Borromean windows of AABC and its parts, in Gaussian wells

Particles move in the three-dimensional continuum at zero total momentum, with H = Σkᵢpᵢ² + gΣxᵢⱼ v(rᵢⱼ), p = −i∇ and v(r) = −exp(−r²). Here k = ħ²/2m is 1 for A, 1/4 for B and 1 for C, and x is 1.3 for AA, 1 for AB, 1.4 for AC and 0 for BC. Like particles are bosons. For AAB, AAC, ABC and AABC, numbered as written, bound the critical g above which H has negative spectrum. Which can be bound while none of their parts is?

Bounds are rounded outwards (lower ones down, upper ones up), which can only narrow a proved window. The table's ratios come from the printed bounds, and are also rounded outwards.

Counting nodes at zero energy shows that p² + gv first binds at g₀ ∈ [2.684, 2.6841]. So a pair binds at g₀(kᵢ + kⱼ)/x, which is in [4.129, 4.130] for AA, [3.355, 3.356] for AB and [3.834, 3.835] for AC.
If the kinetic energy T is at least Σaᵢⱼpᵢⱼ², with each pᵢⱼ conjugate to rᵢⱼ, then H ≥ 0 for g ≤ g₀ min(a/x). The naive shares (kᵢ + kⱼ)/(number of bodies − 1) drop each pair's overall motion, and Hall and Post's (kᵢ + kⱼ)(mᵢ + mⱼ)/Σm do not. Better still, take a simplex with squared edges Dᵢⱼ, put (Dⱼₗ − Dᵢₗ)/2Dᵢⱼ of each spectator's pₗ into pᵢⱼ, match T whenever pᵢ = −pⱼ and the rest vanish, and tune D until a is nearly proportional to x. Shares and their equations are exact rationals, used unrounded, and decimals of a/x are rounded down. In the other direction, a trial state has negative energy above g = ⟨T⟩/⟨−Σxv⟩.

AAB. For AA and AB, the naive a/x = (10/13, 5/8) gives 1.677, and Hall and Post's (20/39, 25/24) gives only 1.376. Edges D₁₂ = 25 and D₁₃ = 18 give p₁₂ = (p₁ − p₂)/2 and p₁₃ = (p₁ − p₃)/2 − (7/36)p₂. Matching needs
a₁₂ + 0.9645 a₁₃ ≈ 2
(1/4) a₁₂ + 1.0934 a₁₃ ≈ 1.25
so T ≈ 1.151 p₁₂² + 0.8800 (p₁₃² + p₂₃²). Now a/x ≥ (0.8855, 0.8800), and nothing binds up to 2.361. A Gaussian with ⟨r²⟩ ≈ (3.69, 2.73) has ⟨T⟩ ≤ 2.153 and ⟨Σxv⟩ ≤ −0.6241, so its energy is negative from g = 3.450.

AAC. For AA and AC, the naive a/x = (10/13, 5/7) gives 1.917, and Hall and Post's (40/39, 20/21) gives 2.556. Edges D₁₂ = 28 and D₁₃ = 27 give p₁₂ = (p₁ − p₂)/2 and p₁₃ = (p₁ − p₃)/2 − (1/54)p₂. Matching needs
a₁₂ + (392/729) a₁₃ = 2
(1/4) a₁₂ + (898/729) a₁₃ = 2
so T = (253/200) p₁₂² + (2187/1600) (p₁₃² + p₂₃²). Now a/x ≥ (0.9730, 0.9763), and nothing binds up to 2.611. A Gaussian with ⟨r²⟩ ≈ (3.06, 2.97) has ⟨T⟩ ≤ 2.999 and ⟨Σxv⟩ ≤ −0.7889, so its energy is negative from g = 3.802.

ABC. For AB and AC, the naive a/x = (5/8, 5/7) gives 1.677, and Hall and Post's (25/24, 10/21) gives only 1.278. Edges D₁₂ = 20, D₁₃ = 51 and D₂₃ = 49 give p₁₂ = (p₁ − p₂)/2 − (1/20)p₃, p₁₃ = (p₁ − p₃)/2 + (29/102)p₂ and p₂₃ = (p₂ − p₃)/2 + (31/98)p₁. Matching needs
a₁₂ + 0.0465 a₁₃ + 0.0337 a₂₃ ≈ 1.25
0.3025 a₁₂ + a₁₃ + 0.6664 a₂₃ ≈ 2
0.2025 a₁₂ + 0.6151 a₁₃ + a₂₃ ≈ 1.25
so T ≈ 1.173 p₁₂² + 1.645 p₁₃² + 0.0007427 p₂₃². Now a/x ≥ (1.173, 1.174), and nothing binds up to 3.148. A Gaussian with ⟨r²⟩ ≈ (2.46, 3.81, 4.09) has ⟨T⟩ ≤ 2.064 and ⟨Σxv⟩ ≤ −0.4435, so its energy is negative from g = 4.654.

AABC. For AA, AB and AC, the naive a/x = (20/39, 5/12, 10/21) gives 1.118, and Hall and Post's (0.4395, 25/28, 20/49) gives only 1.095. Edges D₁₂ = 60, D₁₃ = 46, D₁₄ = 77 and D₃₄ = 71 give p₁₂ = (p₁ − p₂)/2, p₁₃ = (p₁ − p₃)/2 − (7/46)p₂ − (3/46)p₄, p₁₄ = (p₁ − p₄)/2 + (17/154)p₂ + (25/154)p₃ and p₃₄ = (p₃ − p₄)/2 + (31/142)(p₁ + p₂). Matching needs
a₁₂ + 0.8507 a₁₃ + 0.3036 a₁₄ ≈ 2
(1/4) a₁₂ + 1.1210 a₁₃ + 0.1167 a₁₄ + 0.0793 a₃₄ ≈ 1.25
(1/4) a₁₂ + 0.3270 a₁₃ + 1.3726 a₁₄ + 0.5160 a₃₄ ≈ 2
0.3781 a₁₃ + 0.8774 a₁₄ + a₃₄ ≈ 1.25
so T ≈ 1.009 p₁₂² + 0.7766 (p₁₃² + p₂₃²) + 1.087 (p₁₄² + p₂₄²) + 0.002331 p₃₄². Now a/x ≥ (0.7763, 0.7766, 0.7766), and nothing binds up to 2.083. A Gaussian with ⟨r²⟩ ≈ (3.08, 2.50, 3.62, 3.47) has ⟨T⟩ ≤ 3.498 and ⟨Σxv⟩ ≤ −1.147, so its energy is negative from g = 3.050.

Sums of correlated Gaussians (their number and time in brackets) give upper bounds. A cluster also has negative spectrum once any part of it does, which gives the better upper bound 3.356 for ABC (from AB). The last column is the critical g relative to the g at which one of the cluster's pairs first binds, so it is at most 1.
cluster | critical g ≥ | ≤, small basis | ≤, large basis | ratio
AAB | 2.361 | 2.837 (8, 0.2 s) | 2.818 (32, 1.1 s) | [0.703, 0.840]
AAC | 2.611 | 3.131 (8, 0.1 s) | 3.117 (32, 1.1 s) | [0.680, 0.813]
ABC | 3.148 | 3.431 (8, 0.2 s) | 3.360 (32, 0.6 s) | [0.938, 1.000]
AABC | 2.083 | 2.617 (10, 0.3 s) | 2.598 (48, 4.7 s) | [0.620, 0.775]
AAB is bound with no bound part for 2.818 < g ≤ 3.355. AAC is bound with no bound part for 3.117 < g ≤ 3.834. For ABC no window below the pair's 3.355 is proved. AABC has negative spectrum before any pair does, but AAB is only excluded up to 2.361, so which of them binds first is undecided.